Contact forces on a line: energy bounds for AAABBB with masses 2 : 1

Particles on a continuous line, at zero total momentum, have H = Σpᵢ²/2mᵢ − Σgᵢⱼ δ(xᵢ − xⱼ), with ħ = 1, masses m_A = 2 and m_B = 1, and couplings g_AA = 1, g_AB = 4 and g_BB = 2. Like particles are bosons. Bound the bottom E of the spectrum of AAABBB, and test its stability.

Bounds given as decimals are rounded outwards (lower ones down, upper ones up), and decimal values of ε down. Percentages come from the printed numbers.

Pairs. If the kinetic energy is shared out as Σaᵢⱼpᵢⱼ², with pᵢⱼ conjugate to xᵢ − xⱼ, each attractive pair contributes at least −g²/4a. With μ the reduced mass, the naive a = 1/(10μ) drops the pairs' overall motion, and Hall and Post's a = (mᵢ + mⱼ)/(2μΣm) does not. Their optimized version also mixes spectators' momenta into each pᵢⱼ (particles are numbered alphabetically). Percentages are gaps to the best upper bound, relative to its size.
The attractive pairs AA, AB and BB get a = (1/10, 3/20, 1/5) and E ≥ 3 × (−5/2) + 9 × (−80/3) + 3 × (−5) = −525/2 (141%), or a = (2/9, 1/4, 2/9) and E ≥ 3 × (−9/8) + 9 × (−16) + 3 × (−9/2) = −1287/8 (48%). With p₁₂ = (p₁ − p₂)/2, p₁₄ = (p₁ − p₄)/2 + (1/17)(p₂ + p₃) + (2/17)(p₅ + p₆) and p₄₅ = (p₄ − p₅)/2, the shares can be a = (0.083333, 0.32111, 0.17666), rounded down, and E ≥ −138.1 (27%).

Orderings. Cut space into the orderings of the particles, and split each contact's g into shares y and y′ for the two orderings that meet there. In one ordering, give the particles numbers u that step up by y from left to right. Completing the squares |∂ᵢΨ + 2mᵢuᵢΨ|², with Σmu shifted to 0, absorbs those shares and leaves the energy ε = −2[Σmu² − (Σmu)²/Σm], so E ≥ min ε. One choice is y = g/2. Another is Barta's, 2mᵢuᵢ = −∂ᵢ ln ψ for ψ = exp(−Σκᵢⱼ|xᵢ − xⱼ|) with κ = μg, and then ε is ψ's local energy. Mirror images are counted together.
Here κ = 1 (AA), 8/3 (AB) and 1 (BB).
ordering | ε for y = g/2 | 2mu from ψ | its ε
AAABBB | −55 | −10, −8, −6, 6, 8, 10 | −150
AABABB | −1219/9 | −10, −8, 2/3, −2/3, 8, 10 | −370/3
AABBAB | −127 | −10, −8, 2/3, 8/3, 14/3, 10 | −902/9
AABBBA | −1027/9 | −10, −8, 2/3, 8/3, 14/3, 10 | −242/3
ABAABB | −108 | −10, −14/3, −8/3, −2/3, 8, 10 | −1078/9
ABABAB | −208 | −10, −14/3, −8/3, 8/3, 14/3, 10 | −290/3
ABABBA | −1732/9 | −10, −14/3, −8/3, 8/3, 14/3, 10 | −694/9
ABBAAB | −991/9 | −10, −14/3, −8/3, 8/3, 14/3, 10 | −290/3
BAAABB | −439/9 | −10, −14/3, −8/3, −2/3, 8, 10 | −418/3
BAABAB | −1105/9 | −10, −14/3, −8/3, 8/3, 14/3, 10 | −1046/9
Halving is limited by ABABAB, where u = (0, 2, 4, 6, 8, 10) and E ≥ −2[300 − 42²/9] = −208 (91%). Barta's choice is limited by AAABBB, and gives E ≥ −150 (38%).

Best shares. Maximizing min ε, with y + y′ ≥ g at each contact, is a convex problem, whose solution is rounded here. The last column compares its multipliers with the orderings' probabilities in the best one-term trial state, each rounded so that they add up to 1.
ordering | y | ε | probability
AAABBB | 0.5, 0.5, 3.6, 1, 1 | −110.1 | 0.084 / 0.072
AABABB | 0.5, 2.04, 0.4, 3.15, 1 | −109.7 | 0.095 / 0.087
AABBAB | 0.5, 2.26, 1, 0.85, 2.8 | −109.8 | 0.091 / 0.093
AABBBA | 0.5, 2.46, 1, 1, 1.2 | −109.8 | 0.064 / 0.079
ABAABB | 0.59, 1.96, 0.5, 3.35, 1 | −109.9 | 0.108 / 0.104
ABABAB | 0.73, 1.74, 1.74, 0.65, 2.94 | −110.3 | 0.105 / 0.110
ABABBA | 0.88, 1.54, 2, 1, 1.06 | −110.1 | 0.075 / 0.094
ABBAAB | 0.93, 1, 2.26, 0.5, 3.12 | −109.8 | 0.102 / 0.110
BAAABB | 3.41, 0.5, 0.5, 3.54, 1 | −110.1 | 0.138 / 0.122
BAABAB | 3.27, 0.5, 2, 0.46, 3.07 | −109.7 | 0.138 / 0.129
So E ≥ −110.3, and with six decimals in y, E ≥ −109.89 (0.86%, 0.1 s).

Upper bounds. The state exp(−Σ c × gap between neighbours) is continuous if each rate c depends only on the two groups that the gap separates, and an ordering then has weight Π1/c, as does its mirror image.
Barta's ψ has c = 10 (A|AABBB), 10 (B|AAABB), 18 (AA|ABBB), 44/3 (AB|AABB), 18 (BB|AAAB), 24 (AAA|BBB) and 52/3 (AAB|ABB), and the weighted mean of its ε gives E ≤ −106.9. Rates (11, 9.4, 19, 16, 17, 22, 18) give −108.35, and a sum of six such terms gives −108.95 (7.2 s).

Result. The same method bounds the fragments, whose energies are the break-up thresholds. For the whole cluster, −109.89 ≤ E ≤ −108.95. The thresholds obey E(AABBB) ≥ −64.06, E(AAABB) ≥ −62.54, E(AABB) + E(AB) ≥ −40.46 and E(ABBB) + E(AA) ≥ −28.96, and the rest are no lower than the last, so AAABBB is stable by at least 44.